Proving the ground-state spin of a seven-site cluster with 10 bonds as a hopping varies

The seven sites have one orbital each, and the 10 bonds are 1–2–3–4–5–6, 1–3, 1–5, 2–5, 3–6 and 5–7. The Hamiltonian is H = −t Σ hᵢⱼ + U Σ nᵢ↑nᵢ↓, where hᵢⱼ = Σσ (c†ᵢσ cⱼσ + h.c.) hops along a bond. Here t = −1 and U = 4, so energies are in units of |t|.

Let H(λ) be this Hamiltonian with the hopping on 3–4 and 3–6 multiplied by λ. E(S) is the finite model's lowest energy with seven electrons and total spin S. Which spin is lowest at each point of 0.2 ≤ λ ≤ 0.6?

Lower bounds are rounded down, intervals where the spin is proved are rounded inwards, and those that contain a crossing outwards. Percentages come from the printed intervals.

Values on a grid prove nothing in between, but each E is a minimum of functions linear in λ, and so is concave. It therefore lies above the chord through any two lower bounds, between their points, and below the straight line ⟨H(λ)⟩ of any one trial state, whose slope is that state's hopping energy on the scaled bonds per unit λ. The lower bounds below come from verified Cholesky factorizations (the numbers of multiplets are 784 for S = 1/2 and 392 for S = 3/2; 1.2 s in all), and the lines from the lowest state at each point, rounded upwards.

λ | E(1/2) ≥ | line above E(1/2) | E(3/2) ≥ | line above E(3/2) | other spins ≥
0.2 | −3.3321 | −3.2542 − 0.389λ | −3.3828 | −3.4078 + 0.1259λ | −2.6265
0.3 | −3.3815 | −3.2019 − 0.5985λ | −3.3842 | −3.364 − 0.067λ | −2.6662
0.305 | −3.3845 | −3.1987 − 0.6088λ | −3.3845 | −3.3633 − 0.0693λ | −2.6683
0.6 | −3.6507 | −2.9412 − 1.1823λ | −3.4703 | −3.1195 − 0.5845λ | −2.8208

The lines above E(3/2) from λ = 0.2 and 0.3 meet at λ ≈ 0.2271, at a height of −3.3792. The nearest rival chord, under E(1/2), is at −3.3455 there and clears both ends too, so S = 3/2 on that whole interval. The points were chosen one at a time, each near the middle of a long stretch that was still open. Using every interval's chords and the lines from its two ends, they decide this much:

point added | proved | share of the range left open
0.2 and 0.6 | S = 3/2 on (0.2, 0.254); S = 1/2 on (0.413, 0.6) | 40%
0.3 | S = 3/2 on (0.2, 0.303); S = 1/2 on (0.309, 0.6) | 1.5%
0.305 | S = 3/2 on (0.2, 0.30488); S = 1/2 on (0.30537, 0.6) | 0.12%

The quartet and the doublet cross somewhere in 0.30488 ≤ λ ≤ 0.30537. At λ = 0.305 their lines' slopes are −0.0693 and −0.6088, so raising λ favours the doublet.